Quantum bond vibrations in an acyclic C₁₃H₁₅⁺ skeleton

In a Su–Schrieffer–Heeger model without Coulomb terms, 12 π electrons in all, each of spin ½, move on 13 carbon atoms, bonded along 1–2–3–4–5–6–7–8–9–10, 6–13, 8–11–12. The one-electron matrix h has −t on each of the 12 bonds, and each t is the coordinate of its own untruncated oscillator, with the potential (t − 1)²/κ and the quantum ω. In units of an unstrained bond's hopping, κ = 0.4 and ω = 0.05. Enclose the ground energy E, counted from the free oscillators' zero-point energy.

Bounds are rounded outwards (lower ones down, upper ones up), and both terms of a bond's energy are rounded so as to lower it. The tables' gaps come from the printed numbers.

At t = 1, det(x + h) = x(x − 1)(x + 1)(x¹⁰ − 11x⁸ + 42x⁶ − 65x⁴ + 35x² − 4). The occupied Hückel levels are −2.126, −1.812, −1.507, −1.000, −0.877, −0.393, which before rounding give −15.431. A Lewis structure that doubles 2–3, 4–5, 6–13, 7–8, 9–10, 11–12, at t = 1.4, gives E ≤ −6·2.4 = −14.4.

At any geometry the electrons' energy is at least −tr|X| − μ, with X = h − μ, and tr|X| ≤ tr(A + XA⁻¹X)/2 for every matrix A > 0. That is quadratic in the t's, so H lies above a set of softened harmonic oscillators. For μ = 0 and a diagonal A, each atom adds −A/2. A bond gains −ct², with c the mean of 1/A on its two atoms, and its ground energy is −c/(1 − κc) + (ω/2)(√(1 − κc) − 1).
A = 1.8, as in McClelland's bound, gives E ≥ −13·0.9 − 12(0.7143 + 0.003) = −20.3076. Better, take A = 1.3 on the four atoms with one bond, 1.8 on the seven atoms with two bonds and 2.2 on the two atoms with three bonds:
three bonds of type 1–2: c = 155/234, 1 − κc = 86/117, energy −0.9012 − 0.0036
one bond of type 1–3: c = 175/286, 1 − κc = 108/143, energy −0.8102 − 0.0033
three bonds of type 2–2: c = 5/9, 1 − κc = 7/9, energy −0.7143 − 0.003
five bonds of type 2–3: c = 50/99, 1 − κc = 79/99, energy −0.633 − 0.0027
So E ≥ −(4·1.3 + 7·1.8 + 2·2.2)/2 − 3·0.9048 − 1·0.8135 − 3·0.7173 − 5·0.6357 = −19.9583.

From above, relaxing the bonds to t = 1 + κp, with p the bond order, moves the levels to −2.61, −2.26, −1.88, −1.37, −1.16, −0.59, at an elastic cost of 2.160. From the unrounded levels, that determinant gives E ≤ −17.569, and mixing in states with one phonon and one electron–hole pair gives E ≤ −17.582 (30 ms). The unrounded levels' HOMO–LUMO gap goes from 0.393 to 0.587. The tables give upper minus lower bound relative to the upper bound's gain over Hückel, here 2.151. The choice A = |X|, with μ at the Fermi level, makes the inequality exact at one geometry. At the relaxed one its diagonal is 1.18, 1.74, 1.53, 1.68, 1.50, 2.03, 1.50, 1.91, 1.70, 1.25, 1.70, 1.25, 1.06. The first two rows are worked above, and each later bound is a separate certificate with a full matrix A.
A | E ≥ | gap
a number | −20.3076 | 127%
by number of bonds | −19.9583 | 110%
|X| with every t ≈ 1.26 | −17.815 | 11%
|X| at the relaxed geometry | −17.640 | 2.7%
optimized (40 ms) | −17.639 | 2.6%

At the relaxed geometry the comparison potential touches the true one and is convex, so for classical nuclei that geometry is the global minimum (to 10⁻⁶ in energy). The optimized A leaves frequencies of 0.63, 0.64, 0.67, 0.70, 0.74, 0.75, 0.78, 0.85, 0.87, 0.88, 0.88, 0.90 times ω. Against the determinant it loses 0.070, 1.7% of that in the potential's minimum and 98.3% in zero-point energy, while the phonon admixture gains 0.013. Uncertified:
bonds | Hückel p | relaxed t | mean t in the lower bound
1–2 | 0.81 | 1.33 | 1.33
2–3 | 0.55 | 1.21 | 1.21
3–4 | 0.64 | 1.26 | 1.26
4–5 | 0.67 | 1.27 | 1.27
5–6 | 0.49 | 1.19 | 1.19
6–7 | 0.45 | 1.16 | 1.17
6–13 | 0.72 | 1.30 | 1.30
7–8 | 0.73 | 1.31 | 1.31
8–9, 8–11 | 0.43 | 1.15 | 1.16
9–10, 11–12 | 0.89 | 1.37 | 1.36

one change | range of relaxed t | E ≥, relaxed A | E ≥, optimized A | E ≤ | gap
ω = 0.03 | as above | −17.612 | −17.611 | −17.577 | 1.6%
ω = 0.3 | as above | −17.991 | −17.956 | −17.637 | 14%
ω = 0.5 | as above | −18.271 | −18.189 | −17.672 | 23%
ω = 1 | as above | −18.972 | −18.723 | −17.742 | 42%
κ = 0.1 | 1.04 to 1.09 | −15.981 | −15.981 | −15.965 | 3.0%
κ = 0.2 | 1.08 to 1.18 | −16.533 | −16.532 | −16.501 | 2.9%
κ = 0.3 | 1.12 to 1.27 | −17.086 | −17.085 | −17.040 | 2.8%
κ = 1.2 | 1.37 to 2.14 | unstable | −22.136 | −21.989 | 2.2%
κ = 1.5 | 1.43 to 2.44 | unstable | −23.871 | −23.672 | 2.4%